Relaxation rate of a birth–death process with self-repressed production

A count n = 0, 1, 2, … rises by one at rate b(n) = 40/(n + 3) (self-repressed production) and falls by one at rate d(n) = 2n + 0.5n/(n + 2) (decay + Michaelis–Menten removal). Bound the generator's gap Δ, with no cut-off on n.

Bounds are rounded outwards (lower ones down, upper ones up), and the constant B in Hardy's inequality is rounded up. Percentages come from the printed bounds.

For any observable f, the differences f(n+1) − f(n) decay under a tridiagonal matrix whose row n is −d(n), a(n) = b(n) + d(n+1), −b(n+1). Constants drop out, so its lowest level is Δ. A positive trial vector with successive ratios v(n) gives Chen's Barta-type bound Δ ≥ inf κ(n), κ = a(n) − d(n)/v(n−1) − b(n+1)v(n).
With v = 1, κ = (2n³ + 18n² + 93n + 132)/[(n + 3)(n + 2)(n + 4)], and runs 5.5, 49/12, 203/60, 209/70, 115/42, 2.57, …. Its infimum is the limit n → ∞, so Δ ≥ 2.
With v = 9/8, κ = (4n⁴ + 73n³ + 345n² + 1332n + 1836)/[18(n + 3)(n + 2)(n + 4)], and runs 4.25, 3.32, 136/45, 104/35, 3.04, 3.17, …. Its least value is at n = 3, so Δ ≥ 104/35.

From π(n+1)/π(n) = b(n)/d(n+1), the equilibrium π runs 0.015, 0.091, 0.215, 0.273, 0.218, 0.120, 0.049, 0.015, 0.0037, …, with median 3. Hardy's inequality gives Δ ≥ 1/(4B), where B is the largest product of a tail's probability and the resistance Σ1/(πb) between it and the median. From the unrounded π, the largest on each side are 0.32077 × 0.58222 for n ≤ 2 and 0.18849 × 1.3526 for n ≥ 5. So Δ ≥ 1/(4 × 0.255) ≥ 0.980.

To force κ ≥ x, take p(n) = b(n+1)v(n) from the pivots p(n) = a(n) − x − b(n)d(n)/p(n−1):
n | b | d | a | p at x = 3.1, rounded down | at 3.11, up
0 | 40/3 | 0 | 15.5 | 12.4 | 12.39
1 | 10 | 13/6 | 14.25 | 9.402 | 9.392
2 | 8 | 4.25 | 14.3 | 7.583 | 7.57
3 | 20/3 | 6.3 | 15 | 6.361 | 6.342
4 | 40/7 | 25/3 | 225/14 | 5.485 | 5.453
5 | 5 | 145/14 | 17.375 | 4.833 | 4.769
6 | 40/9 | 12.375 | 113/6 | 4.353 | 4.191
7 | 4 | 259/18 | 20.4 | 4.077 | 3.557
8 | 40/11 | 16.4 | 485/22 | 4.317 | 2.17
9 | 10/3 | 405/22 | 23.75 | – | −7.638
As p(8) ≥ (5/4)b(9), continue with v = 5/4. Then κ(9 + j) − 3.1 ≥ (2j⁴ + 85j³ + 1279j² + 8065j + 17817)/[5(j + 12)(j + 11)(j + 13)] ≥ 0, so Δ ≥ 3.1. The pivot −7.638 shows that a finite block has a level at or below 3.11, so Δ ≤ 3.11.

The same two tests, with x optimized:
pivots kept | tail v | Δ ≥ | Δ ≤ | width over the best upper bound | seconds
2 | 11/10 | 2.98 | 10.2 | 233% | 0.1
4 | 9/8 | 3.039 | 5.17 | 69% | 0.1
6 | 11/10 | 3.092 | 3.54 | 14% | 0.1
7 | 11/10 | 3.0977 | 3.27 | 5.6% | 0.1
9 | 11/10 | 3.10366 | 3.117 | 0.43% | 0.1
11 | 21/20 | 3.10430 | 3.10469 | 0.013% | 0.1
13 | 21/20 | 3.10430 | 3.10432 | <0.001% | 0.1

So 3.10430 ≤ Δ ≤ 3.10432, a width of under 0.001% of the upper bound. Hardy reaches 32% of that bound, and v = 9/8 reaches 96%. The test function n has ⟨b⟩/Var n ≈ 6.786/2.154, about 1.01 times that bound (uncertified).